Torsional levels of thioanisole

Let φ be the C–C–S–C dihedral angle of thioanisole (SMILES CSc1ccccc1). In cm⁻¹, on 2π-periodic functions,

H = −F d²/dφ² + V, F = 0.633, V = 207 − 152 cos 2φ − 61 cos 4φ − cos 6φ + 7 cos 8φ.

V was fitted to MP2/def2-TZVP energies along a relaxed scan (rms error 1 cm⁻¹), and F to the inverse reduced moment of inertia; the rounded numbers define H. Let E₀ < E₁ < … be the levels whose states are even in φ and have period π. Bound the ground level E₀ and the spacings above it, and find what they prove about the shape of thioanisole. All claims are about this model, not about experiment.

Bounds, including derived ones, the tabulated min U and any figure marked "at least" or "at most", are rounded outwards (lower ones down, upper ones up). Percentages come from the printed numbers.

Between 0° and 90°, V peaks at 60° (309.0) and 90° (306.0). The well at 0° has V = 0.000 and V″ = 1172.00, so its harmonic quantum is √(2·0.633·1172.00) = 38.520 and its harmonic ground level 19.260. The well at 77° has V = 304.571 and V″ = 163.494, so its harmonic quantum is √(2·0.633·163.494) = 14.387 and its harmonic ground level 311.765.

For any S(φ), Barta's inequality with exp S gives E₀ ≥ min U, where U = V − 0.633(S″ + S′²). A cosine series S makes U a polynomial in cos 2φ, whose minimum is checked by Sturm's theorem.

S = 7.6 cos 2φ gives U ≈ 133.876 − 132.757 cos 2φ + 12.124 cos 4φ − 1.000 cos 6φ + 7.000 cos 8φ, with the minimum 18.935 at 7°.

S = 10.169 cos 2φ − 0.626 cos 4φ gives a U with the minima 19.335 at 7° and 19.378 at 46°.

S = 9.211278 cos 2φ − 0.114476 cos 4φ − 0.119094 cos 6φ gives a U with the minima 19.44912 at 5° and 19.44918 at 17°.

cosines in S | best min U found | distance to the upper bound 19.450304, relative to the zero-point energy 19.5 | time
1 | 18.93 | 2.7% | 60 ms
2 | 19.33 | 0.62% | 90 ms
3 | 19.4491 | 0.0062% | 200 ms
4 | 19.450241 | 0.00032% | 200 ms

Excited levels need another argument. Keep cos mφ for even m ≤ M. Within the omitted waves H ≥ 0.633m², and only the first 4 of them couple back, so a finite matrix bounds every level from below. That floor passes E₅ only from m ≈ √(308.9/0.633) = 22.1. The upper ends are Ritz values, and the results after this table use M = 40. Rows that would repeat the one above are left out.

M | E₀ | E₅ | time
16 | [19.4464, 19.4537] | [278, 320] | 6 ms
20 | [19.450296, 19.450312] | [306.8, 310.0] | 8 ms
24 | [19.450303, 19.450304] | [308.71, 308.93] | 8 ms
28 | [19.450303, 19.450304] | [308.8515, 308.8534] | 10 ms
32 | [19.450303, 19.450304] | [308.852361, 308.852362] | 10 ms

In this table Barta's bound with 4 cosines is passed at M = 20. The lowest harmonic level, 19.260, is too low by at least 0.19.

With E₁ in [97.5947, 97.5948], the spacing E₁ − E₀ is 78.144 to 78.145. The same truncation works in the other sectors, where the bounds are subtracted before rounding. Among sin mφ with even m, the lowest level is 39.074 to 39.075 above E₀. Among cos mφ with odd m, the lowest level is at most 2×10⁻¹⁰ above E₀. Among sin mφ with odd m, the lowest level is 39.074 to 39.075 above E₀. E₀ is about 286.5 below the lowest peak, at 90°.

Which levels belong to the well at 77°? A Ritz vector's residual, over the certified distance to the neighbouring levels, bounds the error in any probability (Davis–Kahan), here by 8×10⁻⁵. The weights from 60° to 90°, with its symmetric images, are:

level | energy | weight
E₀ | [19.450303, 19.450304] | ≤ 0.001
E₁ | [97.5947, 97.5948] | ≤ 0.001
E₂ | [173.2543, 173.2544] | ≤ 0.001
E₃ | [241.8432, 241.8433] | ≤ 0.001
E₄ | [296.4210, 296.4211] | [0.052, 0.053]
E₅ | [308.852361, 308.852362] | [0.917, 0.918]

So E₅ is the first of these levels to lie mostly in that range, and it is below the well's rim, 309.0. That conformer of thioanisole is 289.40 to 289.41 cm⁻¹ above the ground level. Against the well at 0°, the minima alone would say 304.57, and the harmonic levels 292.51.

Gaps and ratios use the printed bounds unless stated. Intermediate decimals and uncertified values are each rounded from full precision, but the harmonic levels and the differences between wells use the printed ones.